Bounds from concavity in the t–Jz model on the chain at n = 1/2

Spin-½ electrons move on an infinite one-dimensional lattice, and the operators c are projected so that no site is doubly occupied. The bonds are j–(j+1). Each site has two bonds.

  H = Σ_bonds [−t T_ij + Jz(Sᶻ_i Sᶻ_j − (1/4) n_i n_j)],

with T_ij = Σ_σ (c†_iσ c_jσ + h.c.), n_i = n_i↑ + n_i↓ and S_i the spin at i. Here t = 1 and Jz = 0.4. There are n = 1/2 electrons per site, with any magnetization, and e is the ground-state energy per site. What do energy bounds at other values of Jz prove about w = ⟨∂H/∂Jz⟩ per site, in any ground state at Jz = 0.4?

Bounds on e and w are rounded outwards (lower ones down, upper ones up). Gaps come from the printed numbers.

Here w = ⟨Sᶻ_i Sᶻ_j⟩ − 0.25⟨n_i n_j⟩, averaged over equivalent terms. The ground state at Jz = 0.4 is a trial state at any other Jz, so e(Jz) ≤ e(0.4) + (Jz − 0.4)w. A lower bound at a larger Jz therefore limits w from below, and one at a smaller Jz from above.

Lower bounds come from Anderson's argument. In a symmetry-averaged state equivalent terms have equal means, so one cell of H − μ Σ n_i has the same mean as any cluster operator h with the same total coefficient for each type of term. That mean is at least the lowest level of h over all particle numbers. The coefficients are optimized on the sites 0 1 2 3 4, and then on 0 1 2 3 4 5 6 7 8, there with T_ij and S_i·S_j allowed on further pairs, in 4 s a point. Upper bounds are from matrix-product states of bond dimension up to 56. The gap between the two is given relative to the energy that the upper bound gains over uncorrelated sites, filled at random.

At Jz = 0.4, with sites numbered from 1 as listed, the coefficients on five sites, at μ = −0.2, round to
  h = −0.34(T_12 + T_45)/2 − 0.66(T_23 + T_34)/2 + 0.19(Sᶻ_1 Sᶻ_2 + Sᶻ_4 Sᶻ_5)/2 + 0.21(Sᶻ_2 Sᶻ_3 + Sᶻ_3 Sᶻ_4)/2 − 0.03(n_1 n_2 + n_4 n_5)/2 − 0.07(n_2 n_3 + n_3 n_4)/2 + 0.04(n_1 + n_5)/2 + 0.1(n_2 + n_4)/2 + 0.06 n_3.
With 0, 1, 2, … electrons the lowest levels are about 0.00, −0.44, −0.595, −0.595, −0.44, 0.00. The proved minimum gives e ≥ −0.5952 − 0.2 × 0.5 = −0.6952. A separate certificate, not shown, has less rounded coefficients, and its own minimum over all particle numbers gives −0.6950.

At Jz = 0.8, the coefficients on five sites, at μ = −0.4, round to
  h = −0.34(T_12 + T_45)/2 − 0.66(T_23 + T_34)/2 + 0.39(Sᶻ_1 Sᶻ_2 + Sᶻ_4 Sᶻ_5)/2 + 0.41(Sᶻ_2 Sᶻ_3 + Sᶻ_3 Sᶻ_4)/2 − 0.06(n_1 n_2 + n_4 n_5)/2 − 0.14(n_2 n_3 + n_3 n_4)/2 + 0.08(n_1 + n_5)/2 + 0.2(n_2 + n_4)/2 + 0.12 n_3.
The levels are about 0.00, −0.39, −0.524, −0.524, −0.39, 0.00. The proved minimum gives e ≥ −0.5244 − 0.4 × 0.5 = −0.7244. A separate certificate with less rounded coefficients gives −0.7242.

The table's other lower bounds, including all those on 9 sites, come from separate certificates that are not shown. Unless stated otherwise, what follows uses the better lower bound in each row.
Jz | lower bound, 5 sites | lower bound, 9 sites | upper bound | uncorrelated sites | gap
0 | −0.6667 | −0.6473 | – | – | –
0.1 | −0.6737 | −0.6546 | – | – | –
0.2 | −0.6807 | −0.6619 | −0.6516 | −0.0125 | 1.6%
0.3 | −0.6878 | −0.6693 | – | – | –
0.4 | −0.6950 | −0.6768 | −0.6668 | −0.0250 | 1.6%
0.6 | −0.7095 | −0.6920 | – | – | –
0.8 | −0.7242 | −0.7074 | −0.6981 | −0.0500 | 1.4%
1.2 | −0.7545 | −0.7391 | – | – | –
1.6 | −0.7858 | −0.7719 | – | – | –

The chords from Jz = 0.4 are:
  to 0: w ≤ (−0.6668 + 0.6473)/0.4 ≤ −0.048
  to 0.1: w ≤ (−0.6668 + 0.6546)/0.3 ≤ −0.040
  to 0.2: w ≤ (−0.6668 + 0.6619)/0.2 ≤ −0.024
  to 0.3: w ≤ (−0.6668 + 0.6693)/0.1 ≤ 0.025
  to 0.6: w ≥ (−0.6920 + 0.6668)/0.2 ≥ −0.126
  to 0.8: w ≥ (−0.7074 + 0.6668)/0.4 ≥ −0.102
  to 1.2: w ≥ (−0.7391 + 0.6668)/0.8 ≥ −0.091
  to 1.6: w ≥ (−0.7719 + 0.6668)/1.2 ≥ −0.088
So −0.088 ≤ w ≤ −0.048, from Jz = 1.6 and 0. The trial state has −0.077 (uncertified). With five sites the range is −0.100 to 0.000. The short chord to 0.6 is not the best, and over so small a step the gap 0.01 amounts to 0.050 in w.

At Jz = 0.2 the best chords go to 1.6 and 0: w ≥ (−0.7719 + 0.6516)/1.4 ≥ −0.086 and w ≤ (−0.6516 + 0.6473)/0.2 ≤ −0.021, against −0.076 in the trial state.
At Jz = 0.8 the best chords go to 1.6 and 0: w ≥ (−0.7719 + 0.6981)/0.8 ≥ −0.093 and w ≤ (−0.6981 + 0.6473)/0.8 ≤ −0.063, against −0.080 in the trial state.
These two ranges overlap, so they do not prove that w changes at all. Concavity also fills in the table: e(0.5) is at least the average of −0.6768 and −0.6920, so at least −0.6844, and at most −0.6668 + 0.1 × (−0.048) ≤ −0.6716.